Choosing N-representability conditions beyond P, Q and G: 8 electrons in 7 orbitals of molecular silicon dioxide with its Si–O3 bond stretched to 2.30 Å

Molecular silicon dioxide (O₂Si, SMILES O=[Si]=O, with its heavy atoms numbered from the left), with its Si–O3 bond stretched from 1.49 to 2.30 Å. It lies along z. Bond lengths in Å: O1–Si 1.49. We keep 8 electrons in 7 atom-centred combinations of RHF/cc-pVDZ orbitals, and freeze the other 22. They are 1 = s(Si), 2 = p(O3→Si), 3 = px(O3), 4 = px(O1), 5 = px(Si), 6 = py(O1), 7 = py(Si).

H = Σ h_pq E_pq + ½ Σ (pq|rs)(E_pq E_rs − δ_qr E_ps), where E_pq = a_p†a_q + b_p†b_q, and a and b annihilate up and down electrons. Our bounds are for this finite model, defined by these rounded integrals, with h_pq = h_qp, (pq|rs) = (qp|rs) = (rs|pq) and all others zero. All energies are in millihartree.
h11 = −2542, h22 = −2629, h33 = −2545, h44 = −3107, h55 = −2233, h66 = −3107, h77 = −2236, h12 = −94, h34 = −3, h35 = −9, h45 = −81, h67 = −79
(11|11) = 473, (11|22) = 291, (11|33) = 275, (11|44) = 250, (11|55) = 378, (11|66) = 249, (11|77) = 376, (22|22) = 815, (22|33) = 720, (22|44) = 152, (22|55) = 215, (22|66) = 153, (22|77) = 221, (33|33) = 786, (33|44) = 142, (33|55) = 209, (33|66) = 142, (33|77) = 212, (44|44) = 774, (44|55) = 296, (44|66) = 697, (44|77) = 287, (55|55) = 386, (55|66) = 287, (55|77) = 341, (66|66) = 774, (66|77) = 295, (77|77) = 384
(12|12) = 6, (13|13) = 2, (14|14) = 2, (15|15) = 72, (16|16) = 2, (17|17) = 70, (23|23) = 41, (24|24) = 1, (26|26) = 1, (27|27) = 1, (35|35) = 1, (37|37) = 1, (45|45) = 7, (46|46) = 38, (47|47) = 1, (56|56) = 1, (57|57) = 22, (67|67) = 7
(11|12) = 11, (11|34) = −2, (11|35) = 2, (11|45) = −7, (11|67) = −7, (22|12) = −28, (22|34) = 7, (22|35) = −5, (22|45) = −8, (22|67) = −10, (33|12) = −24, (33|34) = 8, (33|35) = −6, (33|45) = −8, (33|67) = −9, (44|34) = 3, (44|35) = −6, (44|45) = −9, (44|67) = −7, (55|12) = 5, (55|34) = −2, (55|35) = −3, (55|45) = 4, (55|67) = 3, (66|34) = 3, (66|35) = −6, (66|45) = −8, (66|67) = −9, (77|12) = 5, (77|34) = −2, (77|35) = −2, (77|45) = 3, (77|67) = 4
(12|34) = −1, (12|35) = 1, (13|14) = −1, (13|15) = 4, (13|23) = −1, (14|15) = −8, (14|23) = −1, (15|23) = 4, (15|24) = 1, (15|25) = 2, (16|17) = −7, (17|26) = 1, (17|27) = 1, (34|45) = −1, (35|45) = −1, (35|67) = −1, (45|67) = 5, (46|47) = −1, (46|56) = −1, (46|57) = 4, (47|56) = 1, (47|57) = 1, (56|57) = 1

How cheaply can we bound the energy E of the lowest singlet to within 1? The variational 2-RDM (two-electron reduced density matrix) lower bound, or bootstrap, is a semidefinite program. Its unknowns are the one- and two-body moments (expectation values), and it minimizes ⟨H⟩ under conditions that the true state meets. The moments that it finds, the minimizer, need not be those of any state. They can be taken real, and averaged over spin rotations and the changes of orbitals' signs that leave H unchanged. We start with the sum rules ⟨N⟩ = 8, ⟨E_pq N⟩ = 8⟨E_pq⟩ and ⟨S²⟩ = 0, and with ⟨O†O⟩ ≥ 0 for every O that removes two electrons (the P condition), adds two (Q) or moves one (G). At each step we try further conditions, going on to larger ones, up to a limit, if none gains much. We shortlist them by their results, and from that list keep the cheapest that meets the target, or else the cheapest that gains at least two thirds as much as the best.

For orbital 1, say, α1 = a1†a1, β1 = b1†b1, α1′ = 1 − α1, n1 = E11, m1 = 2 − n1, q1 = n1 − 1, S1 is its spin, and z1 and s1 project on zero and single occupation. A configuration lists the number of electrons in each orbital. The upper bound comes from a trial state, here the lowest singlet eigenvector, at −13373.03. Its main configurations, with their weights rounded down, are 2022020 16.7%, 2021120 16.2%, 2022011 16.2%, 1122011 9.0%, 1121120 8.9%, 1122020 8.5%. Numbers are computed in floating point unless they are called proved. Proved bounds are rounded outwards. Unproved energies and gains can be off by 1 in their last digit, as we round them so that they add up. Working uses the printed numbers, an expectation value given without working uses the unrounded moments, and a 0 may be a small number rounded.

Step 1. P, Q and G give −13399.20, which leaves a gap of 26.17. We show a few of the moments, rounded, in units of 10⁻³. We mostly pick ones that differ a lot from the trial state's, or that a test below depends on.
moment | meaning | trial state | minimizer
m3 | holes in px(O3) | 185 | 299
q2 | excess electrons in p(O3→Si) | −491 | −357
s2 | p(O3→Si) singly occupied | 360 | 492
q2m3 | excess electrons in p(O3→Si) times holes in px(O3) | 105 | 127
S1·S2 | spin correlation of s(Si) and p(O3→Si) | −265 | −333
S1·S3 | spin correlation of s(Si) and px(O3) | −11 | −45
E71² | a pair from s(Si) to py(Si) | −71 | −148
Against the trial state, the minimizer changes the terms of H that move no electrons by −36.4. Among the others, it saves most on moving a pair from s(Si) to py(Si) (−5.3), then an electron from px(O3) to px(Si) (−4.7), then a pair from s(Si) to px(Si) (−3.2).

To find the numbered tests, we scan thousands of simple inequalities at the minimizer, and pick a few that it breaks, favouring short ones with a large estimated gain. For contrast, we sometimes add one that it meets.

(1) X = m3 − q2, or 3 less the electrons in p(O3→Si) and px(O3), takes integer values, so X² ≥ X.
⟨X⟩ = ⟨m3 − q2⟩ = 299 − (−357) = 656
⟨X²⟩ = ⟨1 + m3 − s2 + 2 z3 − 2 q2m3⟩ = 1000 + 299 − 492 + 2(39) − 2(127) = 631
⟨½X(X − 1)⟩ = ½(631) − ½(656) = −12.5, which is impossible. The trial state gives 22.7. Mixing in 12.5/35.2 ≈ 36% of the trial state would repair it, so alone it can close at most that much of the gap.

(2) Let F be the part of H on s(Si) and py(Si), with the mean field of electrons outside (1 in orbital 2, 2 in orbital 3, 2 in orbital 4, 1 in orbital 5, 1 in orbital 6), which makes h11 = −618, h77 = −398 and h17 = 0.
Diagonalizing it for each number of electrons and spin that can occur there, and rounding down to eighths, shows that F is at least: (0, 0) 0, (1, ½) −618, (2, 0) −776.5, (2, 1) −710, (3, ½) −479, (4, 0) 189.
With X = n1 + n7 − 2 and T = S1 + S7, it follows that F ≥ L = −776.75 + 70 X + 203 X² + 33 T². This is a subsystem constraint.
As plain numbers, the minimizer has ⟨F⟩ = −653.75, ⟨X⟩ = −0.0338, ⟨X²⟩ = 0.4701 and ⟨T²⟩ = 0.7374, so ⟨F − L⟩ = −653.75 + 776.75 − 70(−0.0338) − 203(0.4701) − 33(0.7374) ≈ 5.6, so it holds. The trial state gives 11.96.

Erdahl's T2 condition is ⟨O†O + OO†⟩ ≥ 0 for any sum O of products of a creator followed by two annihilators. The three-body terms cancel.
(3) This tests the spins and occupations of s(Si), p(O3→Si) and px(O3) with the T2 operators u = b1†a1a2, v = b2†a1a2 and w = b3†a2a3, writing (u,v) for ⟨u†v + vu†⟩.
(u,u) = ⟨α1β1′α2 + α1′β1α2′⟩ = ⟨β1 − α1β1 + α1α2 − β1α2⟩ = 747 − 529 + 70 − 292 = −4, which is already impossible
(v,v) = ⟨α1α2β2′ + α1′α2′β2⟩ = ⟨β2 + α1α2 − α1β2 − α2β2⟩ = 322 + 70 − 292 − 76 = 24
(w,w) = ⟨α2α3β3′ + α2′α3′β3⟩ = ⟨α3′ − α2α3′ + α2β3′ − α3′β3′⟩ = 149 − 95 + 118 − 39 = 133
(u,v) = ⟨b2†b1 − b2†b1α1 − b2†b1α2⟩ = 346 − 297 − 60 = −11
(u,w) = ⟨a1†b3†b1a3⟩ = 30
(v,w) = ⟨a3†b2†b3a1⟩ = −2
For O = 6u + 2v − w, (O,O) = 36(−4) + 4(24) + 133 + 24(−11) − 12(30) − 4(−2) = −531, which is impossible. The trial state gives 75.

T1 is like T2, but for products of three annihilators. T2′ extends T2 by letting each of its two squares add its own single annihilators, on any of the same orbitals, to O. Braces limit O to some orbitals. Three sets in braces give the orbitals for each of O's three factors. Doublet or quartet limits O to that spin. We can ask that a few orbitals have a positive reduced density matrix, with only the electron numbers and spins that the other orbitals can complete. Its higher moments are new unknowns, shared with any other condition on those orbitals.
A condition's cost is its number of Lagrange multipliers: one for an equation or inequality, and r(r + 1)/2 for each spin block with r rows, which makes 3724 for P, Q and G. Its least eigenvalue is that of its matrix at the current minimizer, in the moments' units, with a row for each distinct product of operators. Its gain is the rise in the bound when we add it and solve again. A density matrix has a row for each allowed state. Higher moments are chosen to make the least eigenvalue as large as possible, even where kept conditions share them.
To search for good orbitals for a type of condition, we estimate the gains of many choices, solve with up to three of the most promising, and list the best. Other candidates may just take the orbitals of a numbered test. In all we solve with 18 conditions, and list 9.
condition | cost | least eigenvalue | gain
(1) alone | 1 | – | 0.68
(3) with any coefficients | 6 | −13 | 1.64
(1) for every choice of orbitals | 21 | – | 1.11
density matrix of {1,2,3} | 105 | −1.4 | 10.84
T2′ on {1,2}†{5}{1,2} | 115 | −18 | 1.49
doublet T1 on {1,7}{1,6,7}{2,6,7} | 136 | −25 | 3.63
quartet T1 on {1,2,3,4,5,6} | 210 | −8.6 | 1.70
(3) for every choice of orbitals | 210 | – | 1.61
T1 on {1,2,6,7} | 220 | −27 | 3.89
We keep the density matrix of {1,2,3}, and the gap falls to 15.33.

Step 2.
moment | meaning | trial state | minimizer
q1q6 | excess electrons in s(Si) times excess electrons in py(O1) | 351 | 340
S1·S6 | spin correlation of s(Si) and py(O1) | −13 | −48
S1·S7 | spin correlation of s(Si) and py(Si) | 11 | 45
S2·S7 | spin correlation of p(O3→Si) and py(Si) | −12 | −53
E53 | an electron from px(O3) to px(Si) | 278 | 366

(4) This tests the amplitude for moving an electron from py(O1) to py(Si) with the T1 operators u = b1a6a7, v = a1a6b7 and w = a1a6b6.
(u,u) = ⟨β1α6α7 + β1′α6′α7′⟩ = ⟨1 − β1 − α6 − α7 + β1α6 + β1α7 + α6α7⟩ = 0
(v,v) = ⟨α1α6β7 + α1′α6′β7′⟩ = ⟨1 − α1 − α6 − β7 + α1α6 + α1β7 + α6β7⟩ = 163
(w,w) = ⟨α1α6β6 + α1′α6′β6′⟩ = ⟨1 − α1 − α6 − β6 + α1α6 + α1β6 + α6β6⟩ = 467
(u,v) = ⟨−a1†b7†b1a7⟩ = 30
(u,w) = ⟨−a7†b1†b6a1⟩ = 18
(v,w) = ⟨−b7†b6 + b7†b6α1 + b7†b6α6⟩ = 236
For O = 8u − 3v + w, (O,O) = 64(0) + 9(163) + 467 − 48(30) + 16(18) − 6(236) = −634, which is impossible. The trial state gives 500.

(5) This tests the amplitude for moving two electrons from p(O3→Si) and py(O1) to s(Si) and py(Si) with the T2 operators u = b7†a6a7, v = b1†a1a6 and w = b2†a1a7.
(u,u) = ⟨α6α7β7′ + α6′α7′β7⟩ = ⟨β7 + α6α7 − α6β7 − α7β7⟩ = 226 + 11 − 207 − 27 = 3
(v,v) = ⟨α1β1′α6 + α1′β1α6′⟩ = ⟨β1 − α1β1 + α1α6 − β1α6⟩ = 767 − 575 + 595 − 627 = 160
(w,w) = ⟨α1β2′α7 + α1′β2α7′⟩ = ⟨β2 − α1β2 + α1α7 − β2α7⟩ = 287 − 249 + 170 − 89 = 119
(u,v) = ⟨a1†b7†b1a7⟩ = −30
(u,w) = ⟨−a1†b7†b2a6⟩ = 13
(v,w) = ⟨−a7†b1†b2a6⟩ = −126
For O = 2u + v + w, (O,O) = 4(3) + 160 + 119 + 4(−30) + 4(13) + 2(−126) = −29, which is impossible. The trial state gives 28.4. So alone it can close at most 29/57.4 ≈ 51% of the gap.

We solve with 27 conditions, and list 12. From a long list like this one we also drop some at random, but never the best of all.
condition | cost | least eigenvalue | gain
(5) alone | 1 | – | 0.16
(4) with any coefficients | 6 | −8.9 | 0.43
(5) with any coefficients | 6 | −5.5 | 0.22
T1 on {1}{6}{6,7} | 7 | −9.8 | 0.44
doublet T2 on {6,7}†{1,6}{1,7} | 105 | −11 | 0.42
quartet T1 on {1,2,3,4,5,7} | 210 | −5.4 | 0.33
T1 on {1,2,6,7} | 220 | −15 | 1.81
density matrices of {1,2,5}, {1,6,7}, {4,6,7} and {5,6,7} | 420 | −1.3 | 2.83
T2 on {1,2,6,7}†{1,6}{1,7} | 484 | −15 | 0.89
T1 on {1,2,3,4,5} | 875 | −21 | 3.91
T2′ on {1,2,6,7}†{1,7}{1,6,7} | 898 | −17 | 1.77
T2 on {1,3,4,5,6,7}†{1,7}{6,7} | 1074 | −15 | 1.74
We keep the density matrices of {1,2,5}, {1,6,7}, {4,6,7} and {5,6,7}, and the gap falls to 12.50.

Step 3.
moment | meaning | trial state | minimizer
q2 | excess electrons in p(O3→Si) | −491 | −422
S1·S5 | spin correlation of s(Si) and px(Si) | 15 | 39
S1·S6 | spin correlation of s(Si) and py(O1) | −13 | −45
S2·S7 | spin correlation of p(O3→Si) and py(Si) | −12 | −51
E53 | an electron from px(O3) to px(Si) | 278 | 363

(6) This tests the amplitude for moving an electron from px(O3) to px(Si) with the T1 operators u = b1a4a5, v = a1a4b5, w = a1b4a5 and x = b1a3a4.
(u,u) = ⟨β1α4α5 + β1′α4′α5′⟩ = ⟨α4′ − β1α4′ + β1α5 − α4′α5⟩ = 19
(v,v) = ⟨α1α4β5 + α1′α4′β5′⟩ = ⟨α4′ − α1α4′ + α1β5 − α4′β5⟩ = 183
(w,w) = ⟨α1β4α5 + α1′β4′α5′⟩ = ⟨β4′ − α1β4′ + α1α5 − β4′α5⟩ = 218
(x,x) = ⟨β1α3α4 + β1′α3′α4′⟩ = ⟨β1 − β1α3′ − β1α4′ + α3′α4′⟩ = 564
(u,v) = ⟨−a1†b5†b1a5⟩ = 26
(u,w) = ⟨−a1†b4†b1a4⟩ = −9
(u,x) = ⟨−a5†a3β1 + a5†a3α4′⟩ = −112
(v,w) = ⟨−a4†b5†b4a5⟩ = −173
(v,x) = ⟨a1†b5†b1a3⟩ = −14
(w,x) = 0
For O = 11u − 3v − 2w + 2x, (O,O) = 121(19) + 9(183) + 4(218) + 4(564) − 66(26) − 44(−9) + 44(−112) + 12(−173) − 12(−14) − 8(0) = −1082, which is impossible. The trial state gives 755.

(7) This tests the amplitude for moving two electrons from px(O1) and py(Si) to px(Si) and py(O1) with the T2 operators u = b2†a4a7, v = b2†a5a6 and w = b2†a3a6.
(u,u) = ⟨β2′α4α7 + β2α4′α7′⟩ = ⟨α7 + β2α4′ − β2α7 − α4′α7⟩ = 223 + 64 − 90 − 32 = 165
(v,v) = ⟨β2′α5α6 + β2α5′α6′⟩ = ⟨β2 − β2α5 − β2α6 + α5α6⟩ = 289 − 107 − 210 + 215 = 187
(w,w) = ⟨β2′α3α6 + β2α3′α6′⟩ = ⟨α6 + β2α3′ − β2α6 − α3′α6⟩ = 787 + 98 − 210 − 95 = 580
(u,v) = ⟨a5†a6†a7a4⟩ = 169
(u,w) = ⟨a4†a7†a6a3⟩ = −46
(v,w) = ⟨−a5†a3β2 + a5†a3α6⟩ = −74 + 136 = 62
For O = 13u − 12v + 2w, (O,O) = 169(165) + 144(187) + 4(580) − 312(169) + 52(−46) − 48(62) = −963, which is impossible. The trial state gives 1872.

The stability condition is ⟨[O†, [H, O]]⟩ ≥ 0 for every combination O of the E_pq, which keeps N and S and so can't lower the energy.
We solve with 19 conditions, and list 9.
condition | cost | least eigenvalue | gain
(7) with any coefficients | 6 | −3.6 | 0.35
(6) with any coefficients | 10 | −7.8 | 0.70
T2 on {2}†{6,7}{3,4,5} | 99 | −3.9 | 0.44
density matrix of {1,2,7} | 105 | −0.43 | 0.36
quartet T1 on {1,2,3,4,5,6} | 210 | −5.7 | 0.28
doublet T2 on {4,5}†{1,2}{3,4,5} | 300 | −13 | 0.70
T2 on {2,3}†{4,5}{1,3,4,5} | 355 | −8.9 | 1.07
T1 on {1,2,3,4,5} | 875 | −20 | 3.87
stability condition | 1225 | – | 0.00
We keep T1 on {1,2,3,4,5}, and the gap falls to 8.63.

Step 4. The unit is now 10⁻⁴.
moment | meaning | trial state | minimizer
m3 | holes in px(O3) | 1849 | 2442
m3q6 | holes in px(O3) times excess electrons in py(O1) | 1002 | 1319
S1·S6 | spin correlation of s(Si) and py(O1) | −125 | −402
S2·S7 | spin correlation of p(O3→Si) and py(Si) | −124 | −420
E53 | an electron from px(O3) to px(Si) | 2784 | 3266
Against the trial state, the minimizer changes the terms of H that move no electrons by −11.1. Among the others, it saves most on moving an electron from px(O3) to px(Si) (−3.8), then a pair from s(Si) to py(Si) (−2.6), then a pair from s(Si) to px(Si) (−2.0).

(8) This tests the amplitude for moving two electrons from px(O1) and py(Si) to px(Si) and py(O1) with the T1 operators u = a3a4a7, v = a3a5a6 and w = a1a2a6.
(u,u) = ⟨α3α4α7 + α3′α4′α7′⟩ = ⟨α7 + α3′α4′ − α3′α7 − α4′α7⟩ = 1763
(v,v) = ⟨α3α5α6 + α3′α5′α6′⟩ = ⟨α3′ − α3′α5 − α3′α6 + α5α6⟩ = 1575
(w,w) = ⟨α1α2α6 + α1′α2′α6′⟩ = ⟨1 − α1 − α2 − α6 + α1α2 + α1α6 + α2α6⟩ = 555
(u,v) = ⟨a5†a6†a7a4⟩ = 1687
(u,w) = 0
(v,w) = ⟨a1†a2†a5a3⟩ = 90
For O = 7u − 7v + w, (O,O) = 49(1763) + 49(1575) + 555 − 98(1687) + 14(0) − 14(90) = −2469, which is impossible. The trial state gives 3590. So alone it can close at most 2469/6059 ≈ 41% of the gap.

We solve with 29 conditions, and list 12.
condition | cost | least eigenvalue | gain
(8) alone | 1 | – | 0.22
doublet T2 on {3,4,5}†{1}{6,7} | 78 | −75 | 0.36
quartet T1 | 630 | −78 | 0.64
T1 on {1,2,3,6,7} | 875 | −110 | 0.36
density matrix of {2,3,4,5} | 902 | −1.7 | 2.22
doublet T1 on {6,7}{1,2,3}{1,2,3,4,5} | 903 | −120 | 1.69
T2 on {3,4,5,6,7}†{5,7}{4,6,7} | 1865 | −48 | 0.43
T1 on {1,2,4,5,6,7} | 2695 | −119 | 1.34
T2′ on {1,3,4,5} | 2928 | −90 | 0.96
doublet T2 on {1,3,4,5,6,7}†{1,5}{3,4,5,6,7} | 6555 | −119 | 1.43
all of T1 | 6958 | −148 | 2.62
T2′ on {1,2,3,5,7}†{2,5,7}{1,4,5,7} | 7363 | −86 | 1.53
We keep the density matrix of {2,3,4,5}, and the gap falls to 6.41.

Step 5.
moment | meaning | trial state | minimizer
S1·S6 | spin correlation of s(Si) and py(O1) | −125 | −386
S2·S7 | spin correlation of p(O3→Si) and py(Si) | −124 | −365
S3·S7 | spin correlation of px(O3) and py(Si) | −23 | −223
E53 | an electron from px(O3) to px(Si) | 2784 | 3045
E71² | a pair from s(Si) to py(Si) | −713 | −1018

Occupation probabilities are only the diagonal of a density matrix: each pattern of up and down electrons on the orbitals gets a nonnegative probability.
We solve with 8 conditions, and list 4.
condition | cost | least eigenvalue | gain
occupation probabilities of {1,2,7} | 36 | 3.7 | 0.00
doublet T1 on {6,7}{1,4,5,7}{1,2,3,4,5,6} | 1953 | −96 | 1.65
T2 on {1,2,3,4,5,6,7}†{1,2,6}{1,6,7} | 5754 | −108 | 0.82
all of T1 | 6958 | −132 | 2.27
We keep doublet T1 on {6,7}{1,4,5,7}{1,2,3,4,5,6}, and the gap falls to 4.76.

Step 6.
moment | meaning | trial state | minimizer
S1·S6 | spin correlation of s(Si) and py(O1) | −125 | −293
S2·S7 | spin correlation of p(O3→Si) and py(Si) | −124 | −303
S3·S7 | spin correlation of px(O3) and py(Si) | −23 | −163
E53 | an electron from px(O3) to px(Si) | 2784 | 2967
E71² | a pair from s(Si) to py(Si) | −713 | −985

We solve with 9 conditions, and list 7.
condition | cost | least eigenvalue | gain
quartet T1 | 630 | −13 | 0.03
density matrix of {4,5,6,7} | 902 | −1.7 | 0.70
T2 on {1,4,5,6,7}†{1,2,7}{1,5,6,7} | 6085 | −15 | 0.04
all of T1 | 6958 | −46 | 0.62
T2′ on {1,4,5,6,7}†{1,3,5,7}{1,4,5,6,7} | 16513 | −88 | 1.26
T2′ on {1,3,4,5,6,7} | 30201 | −118 | 1.71
T2′ on {1,4,5,6,7}†{1,2,3,4,5,7}{1,3,4,5,6,7} | 36690 | −103 | 2.43
We keep T2′ on {1,3,4,5,6,7}, and the gap falls to 3.05.

Step 7.
moment | meaning | trial state | minimizer
S1·S6 | spin correlation of s(Si) and py(O1) | −125 | −249
S1·S7 | spin correlation of s(Si) and py(Si) | 112 | 225
S2·S7 | spin correlation of p(O3→Si) and py(Si) | −124 | −276
E53 | an electron from px(O3) to px(Si) | 2784 | 2913
E71² | a pair from s(Si) to py(Si) | −713 | −864
Against the trial state, the minimizer changes the terms of H that move no electrons by −4.2. Among the others, it saves most on moving a pair from s(Si) to py(Si) (−1.1), then an electron from px(O3) to px(Si) (−1.0), then a pair from s(Si) to px(Si) (−0.4).

condition | cost | least eigenvalue | gain
quartet T1 | 630 | 2.4 | 0.00
doublet T1 | 6328 | −23 | 0.26
T2′ on {1,2,3,4,5,6,7}†{1,3,5,7}{1,2,4,5,6} | 42651 | −66 | 1.08
We keep T2′ on {1,2,3,4,5,6,7}†{1,3,5,7}{1,2,4,5,6}, and the gap falls to 1.97.

We stop here, as the conditions have grown too costly.

These seven additions cost 77107, and fall short of the target. Leaving out each addition in turn would lose 1.25, 0.01, 0.06, 0.15, 0.00, 0.26 and 1.08. For comparison, P, Q and G would leave 11.53 with all of T1 at a cost of 6958, or 1.32 with all of T2′ at a cost of 74781.

For the conditions that we kept, the Lagrange multipliers write H as a constant plus terms with nonnegative expectation values (a sum-of-squares certificate, too long to print). Rounding them and the trial state, checking in exact arithmetic and rounding the result outwards proves −13375.01 ≤ E ≤ −13373.03.
Evaluating the certificate in the trial state shows where the remaining gap is, rounded so as to add up: 0.09 in P, 0.17 in Q, 0.37 in G, 0.18 in the density matrix of {1,2,3}, 0.07 in the density matrices of {1,2,5}, {1,6,7}, {4,6,7} and {5,6,7}, 0.12 in T1 on {1,2,3,4,5}, 0.08 in the density matrix of {2,3,4,5}, 0.01 in doublet T1 on {6,7}{1,4,5,7}{1,2,3,4,5,6}, 0.28 in T2′ on {1,3,4,5,6,7} and 0.60 in T2′ on {1,2,3,4,5,6,7}†{1,3,5,7}{1,2,4,5,6}.